Gap of a frustration-free condensate with 3 modes

N bosons with annihilators a, b, c have the Hamiltonian H/N, where H = B₁†B₁ + B₂†B₂ and
B₁ = a² − ab
B₂ = b² − c²
Bound the least nonzero level Δ as N → ∞.

All bounds are rounded outwards (lower ones down, upper ones up). The percentage width comes from the printed bounds.

H is a sum of positive terms hᵢⱼ, one for each pair of particles. On monomials in the creation operators it acts by differentiation, and is an integer matrix. Two particles: H = [[2,−1], [−2,1]] on a²,ab; H = [[2,−2], [−2,2]] on b²,c²; and H = 0 on any other pair. So a pair term has norm 4.

Upper bounds. A condensate φ on which every B vanishes has zero energy. Move one boson to an eigenvector of the weighted sum of ∇B∇Bᵀ/|φ|². That state is an eigenstate of H/N up to an error of order 1/√N, so each nonzero eigenvalue x is at least Δ. For example, by amplitudes a:b:c,
0:1:1 has [[1,0,0], [0,4,−4], [0,−4,4]]/2, x(2x − 1)(x − 4) = 0, so Δ ≤ 1/2.
1:1:1 has [[1,−1,0], [−1,5,−4], [0,−4,4]]/3, x(3x² − 10x + 4) = 0, so Δ ≤ (5 − √13)/3 ≤ 0.4649.

Lower bounds. H² sums products of pair terms that coincide (≥ 0), share one particle (T) or are disjoint (R ≥ 0). If T + tR ≥ κH for n particles and some fixed t, averaging over the n-subsets of N particles gives T + tR(n − 3)/(N − 3) ≥ κH(N − 2)/(n − 2). For large N the left side is at most H², so Δ ≥ κ/(n − 2). For n = 3, κ is the least generalized eigenvalue away from the zero mode. On the classes of connected states on which H acts, leaving out repeated spectra:
a³,a²b,ab²,ac²: H = [[6,−2,0,0], [−6,4,−2,0], [0,−2,4,−2], [0,0,−2,2]], T = [[30,−14,4,0], [−42,20,−10,4], [12,−10,10,−4], [0,4,−4,0]], κ³ − 6κ² − 3κ + 20 = 0, κ = −1.805
a²c,abc: H = [[2,−1], [−2,1]], T = [[0,0], [0,0]], κ = 0
b³,bc²: H = [[6,−2], [−6,2]], T = [[24,−8], [−24,8]], κ = 4
That proves nothing.
For n = 4, t = 1, κ is the least generalized eigenvalue away from the zero mode. On the classes of connected states on which H acts:
a⁴,a³b,a²b²,a²c²,ab³,abc²: H = [[12,−3,0,0,0,0], [−12,9,−4,0,0,0], [0,−6,8,−2,−3,0], [0,0,−2,4,0,−1], [0,0,−2,0,9,−2], [0,0,0,−2,−6,3]], T + R = [[144,−54,12,0,0,0], [−216,114,−56,8,12,0], [72,−84,72,−16,−42,8], [0,12,−16,8,12,−4], [0,12,−28,8,66,−16], [0,0,16,−8,−48,12]], 7κ⁵ − 199κ⁴ + 1692κ³ − 3964κ² − 3408κ + 6912 = 0, κ = −1.319
a³c,a²bc,ab²c,ac³: H = [[6,−2,0,0], [−6,4,−2,0], [0,−2,4,−6], [0,0,−2,6]], T + R = [[30,−14,4,0], [−42,20,−10,12], [12,−10,18,−36], [0,4,−12,24]], κ³ − 10κ² + 21κ + 16 = 0, κ = −0.5877
b⁴,b²c²,c⁴: H = [[12,−2,0], [−12,4,−12], [0,−2,12]], T + R = [[120,−24,24], [−144,48,−144], [24,−24,120]], (κ − 8)(κ − 12) = 0, κ = 8
b³c,bc³: H = [[6,−6], [−6,6]], T + R = [[48,−48], [−48,48]], κ = 8
That proves nothing.

Lower bounds on Δ as n grows. Knabe's version uses only the n-particle gap ε and the pair term's norm, and the other columns are κ/(n − 2):
n | largest matrix | gap ε of H ≥ | Knabe (ε − 4)/(n − 2) | t = 0 | t = 1 | t = 100 | seconds
3 | 4 | 1.659 | none | fails (≈ −1.8) | fails (≈ −1.8) | fails (≈ −1.8) | 0.01
4 | 6 | 2.017 | none | fails (≈ −0.96) | fails (≈ −0.66) | fails (≈ −0.41) | 0.02
5 | 9 | 2.358 | none | fails (≈ −0.53) | fails (≈ −0.28) | fails (≈ −0.12) | 0.02
7 | 16 | 2.779 | none | fails (≈ −0.16) | fails (≈ −0.061) | 0.0971 | 0.02
10 | 30 | 3.33 | none | fails (≈ −0.029) | 0.0353 | 0.257 | 0.04
15 | 64 | 4.564 | 0.0433 | 0.00507 | 0.117 | 0.389 | 0.06
25 | 169 | 8.286 | 0.186 | 0.0255 | 0.228 | 0.4574 | 0.2

So 0.4574 ≤ Δ ≤ 0.4649, a width of 1.6% of the upper bound. A worst state (uncertified) at n = 25, t = 100 has mean composition 31:34:35%, against 33:33:33% (100% in all before rounding) for the best condensate above.